Effective mass along ∇x from the ground state's density, in a body-centred tetragonal lattice with space group I4₁/acd

In the infinite continuum, H = −∇² + (∇²√ρ)/√ρ has ground state √ρ, where

ρ = 1 + 0.6 C₁
C₁ = sin 2x cos y sin z + sin x sin 2y cos z

The coordinates are the phases of the reciprocal basis vectors, in which ∇² = ∂x² + ∂y² + 0.25∂z². For small k along ∇x the lowest band is φ|k|². Bound φ = m/m*, which is also a mean-field condensate's superfluid fraction at this density.

Bounds are rounded outwards (lower ones down, upper ones up). Percentages come from the printed numbers.

For periodic u, the state √ρ exp(iκ(x + u)) has energy κ²J, where J = ⟨ρ|∇(x + u)|²⟩ is a mean over the cell. The best u is exact to order κ², so φ = min J. Subdividing the cell proves 0.34 ≤ ρ ≤ 1.66, so φ ≥ 0.34. By Cauchy–Schwarz, any conserved current also gives a lower bound. A uniform one gives φ ≥ 1/⟨1/ρ⟩ ≥ 0.89, and straight streamlines (Leggett) the mean of each line's harmonic mean, φ ≥ 0.89. At fixed x, ρ averages to 1, so no u(x) improves on φ ≤ 1.

Any u has a residual r = ∇·ρ∇(x + u), and correcting it would lower J by exactly ⟨r (−∇·ρ∇)⁻¹ r⟩. Replacing ρ there by its extremes puts the minimum between J − R/0.34 and J − R/1.66, where R = ⟨r (−∇²)⁻¹ r⟩. These 14 waves are needed, with −∇²f = tf:

wave | t | mean square
f₁ = cos 2x cos y sin z | 5.25 | 1/8
f₂ = cos x sin 2y cos z | 5.25 | 1/8
f₃ = sin x sin y sin 2z | 3 | 1/8
f₄ = sin 2x | 4 | 1/2
f₅ = sin 2x cos 2z | 5 | 1/4
f₆ = sin 3x sin y sin 2z | 11 | 1/8
f₇ = sin x sin 3y sin 2z | 11 | 1/8
f₈ = sin 4x | 16 | 1/2
f₉ = sin 4x cos 2z | 17 | 1/4
f₁₀ = sin 3x sin 3y sin 2z | 19 | 1/8
f₁₁ = sin 4x cos 2y | 20 | 1/4
f₁₂ = sin 2x cos 4y | 20 | 1/4
f₁₃ = sin 4x cos 2y cos 2z | 21 | 1/8
f₁₄ = sin 2x cos 4y cos 2z | 21 | 1/8

∇x·∇C₁ = 2 f₁ + f₂. So u = 0 has r = 1.2 f₁ + 0.6 f₂ and R = 1.2²×(1/8)/5.25 + 0.6²×(1/8)/5.25 ≈ 0.042857, giving 0.873 ≤ φ ≤ 0.975, which gains nothing from below. Next vary u in f₁ and f₂.

−∇·(C₁∇f₁) = −(3/16) f₃ + (11/16) f₆ − (11/16) f₇ + f₈ − (17/16) f₉ + (19/16) f₁₀ + (5/4) f₁₁ − (21/16) f₁₃
−∇·(C₁∇f₂) = (3/16) f₃ + (1/4) f₄ + (5/16) f₅ + (11/16) f₆ + (11/16) f₇ + (19/16) f₁₀ − (5/4) f₁₂ − (21/16) f₁₄

With coefficients c₁ and c₂, J = 1 − 0.3 c₁ − 0.15 c₂ + 0.65625 c₁² + 0.65625 c₂². Near its minimum, u = 0.23 f₁ + 0.11 f₂ has J ≈ 0.95716 and
r = −0.0075 f₁ + 0.0225 f₂ + 0.0135 f₃ − 0.0165 f₄ − 0.020625 f₅ − 0.14025 f₆ + 0.0495 f₇ − 0.138 f₈ + 0.146625 f₉ − 0.24225 f₁₀ − 0.1725 f₁₁ + 0.0825 f₁₂ + 0.181125 f₁₃ + 0.086625 f₁₄.
Then R ≈ 0.00232 (its largest parts being 26% from f₈, 17% from f₁₀ and 16% from f₁₁), so 0.9503 ≤ φ ≤ 0.9558. The best u has the symmetry of ∇x·∇ρ, and all such waves up to a cutoff give:

symmetrized waves in u | J ≤ | φ ≥ | φ ≤ | width/(1 − φ) | time
7 with t ≤ 5.25 | 0.9571 | 0.9504 | 0.9558 | 12% | 1 ms
18 with t ≤ 11 | 0.9569 | 0.9508 | 0.9556 | 11% | 1 ms
42 with t ≤ 19 | 0.9555 | 0.9529 | 0.9550 | 4.6% | 5 ms
93 with t ≤ 31.25 | 0.95460 | 0.95419 | 0.95452 | 0.72% | 2 ms
208 with t ≤ 54 | 0.954449 | 0.954403 | 0.954440 | 0.081% | 8 ms
464 with t ≤ 91.25 | 0.9544308 | 0.9544271 | 0.9544300 | 0.0064% | 25 ms

So 1.0477457 ≤ m*/m ≤ 1.0477490. Second order in ρ − 1 gives 1 − 0.042857, which is provably too high, by about 6.0% of 1 − φ. Along ∇z, φ lies in [0.9955, 0.9956], so that direction is lighter.

Changing the modulation gives:

ρ | second order | certified φ
1 + 0.3 C₁ | 0.9893 | [0.9891, 0.9892]